Charge transfer with three strictly correlated electrons on 6 sites of a square lattice

A finite lattice model has three electrons, at most one per site. The sites are A (1,0), B (1,1), C (2,1), D (0,2), E (1,2), F (2,2):

    A
    B C
  D E F

The Coulomb pair energy 60/r is rounded to w = 60, 42, 30, 27 at squared distances r² = 1, 2, 4, 5. For 0 ≤ x ≤ 0.7 the mean occupations are ρ = A 0.1 + x, B 1 − x, C 0.5, D 0.1 + x, E 0.6, F 0.7 − x. A plan is a mixture of configurations (lists of occupied sites) with these means, and V(x) is the least mean repulsion of any plan.

The pair energies are
   B  C  D  E  F
A 60 42 27 30 27
B    60 42 60 42
C       27 42 60
D          60 30
E             60

Lower bounds. For a potential u on the sites, let c be the least of repulsion minus summed u over the 20 configurations. Averaging over a plan gives V(x) ≥ c + Σ u_i ρ_i(x), a line of slope u_A + u_D − u_B − u_F. Each u below is optimal at the stated x, and a configuration that attains c is in brackets.
1. At x = 0, u = (15, 63, 48, 0, 48, 48) has c = 129 − 126 = 3 (ABF) and Σuρ = 150.9 − 96x, so V ≥ 153.9 − 96x.
2. At x = 0.7, u = (15, 48, 15, 18, 36, 0) has c = 129 − 81 = 48 (ABD) and Σuρ = 80.4 − 15x, so V ≥ 128.4 − 15x.
3. Lines 1 and 2 cross at x ≈ 0.31, where u = (3, 51, 15, 15, 48, 0) has c = 150 − 102 = 48 (ABE) and Σuρ = 89.1 − 33x, so V ≥ 137.1 − 33x.
4. Lines 1 and 3 cross at x ≈ 0.27, where u = (15, 63, 27, 0, 48, 27) has c = 150 − 126 = 24 (ABE) and Σuρ = 125.7 − 75x, so V ≥ 149.7 − 75x.
5. Lines 2 and 3 cross at x ≈ 0.48, where u = (6, 51, 15, 18, 48, 0) has c = 150 − 105 = 45 (ABE) and Σuρ = 89.7 − 27x, so V ≥ 134.7 − 27x.
6. Lines 2 and 5 cross at x ≈ 0.53, where u = (15, 51, 15, 18, 39, 0) has c = 129 − 84 = 45 (ABD) and Σuρ = 85.2 − 18x, so V ≥ 130.2 − 18x.

Upper bounds. At both ends, and wherever the highest line changes, a plan attains it:
x = 0: 0.3 BCE + 0.3 BEF + 0.2 BCF + 0.1 ABF + 0.1 BDF costs 0.3·162 + 0.3·162 + 0.2·162 + 0.1·129 + 0.1·114 = 153.9.
Lines 1 and 4, x = 4.2/21 = 0.2: 0.3 BCE + 0.3 BDF + 0.2 ACE + 0.1 ABF + 0.1 BEF costs 0.3·162 + 0.3·114 + 0.2·114 + 0.1·129 + 0.1·162 = 134.7.
Lines 4 and 3, x = 12.6/42 = 0.3: 0.4 BDF + 0.3 ACE + 0.2 BCE + 0.1 ABE costs 0.4·114 + 0.3·114 + 0.2·162 + 0.1·150 = 127.2.
Lines 3 and 5, x = 2.4/6 = 0.4: 0.4 ACE + 0.3 BDF + 0.1 ABE + 0.1 BCD + 0.1 BDE costs 0.4·114 + 0.3·114 + 0.1·150 + 0.1·129 + 0.1·162 = 123.9.
Lines 5 and 6, x = 4.5/9 = 0.5: 0.3 ACE + 0.2 ADE + 0.2 BCD + 0.2 BDF + 0.1 ABE costs 0.3·114 + 0.2·117 + 0.2·129 + 0.2·114 + 0.1·150 = 121.2.
Lines 6 and 2, x = 1.8/3 = 0.6: 0.3 ACE + 0.3 ADE + 0.2 BCD + 0.1 ABD + 0.1 BDF costs 0.3·114 + 0.3·117 + 0.2·129 + 0.1·129 + 0.1·114 = 119.4.
x = 0.7: 0.4 ADE + 0.2 ACE + 0.2 BCD + 0.1 ABD + 0.1 ACD costs 0.4·117 + 0.2·114 + 0.2·129 + 0.1·129 + 0.1·96 = 117.9.
Mixing neighbouring plans attains it in between, so V is exact throughout. Its greatest sag below its end-to-end chord is 11.27, and relative to that the largest gap was 27% with 2 lines, 12% with 3, 4.4% with 4 and 2.0% with 5.

At a kink two potentials are optimal, so their difference stops a combination of counts n from fluctuating:
x | slope | in every optimal plan
0.2 | −96 → −75 | n(CF) = 1
0.3 | −75 → −33 | 9n(D) + 4n(E) − 5n(F) = 4, and also n(DE) = 1
0.4 | −33 → −27 | n(AD) = 1
0.5 | −27 → −18 | n(A) − n(E) = 0
0.6 | −18 → −15 | n(BE) = 1
For any bias b between −75 and −33, V(x) − bx is least at x = 0.3.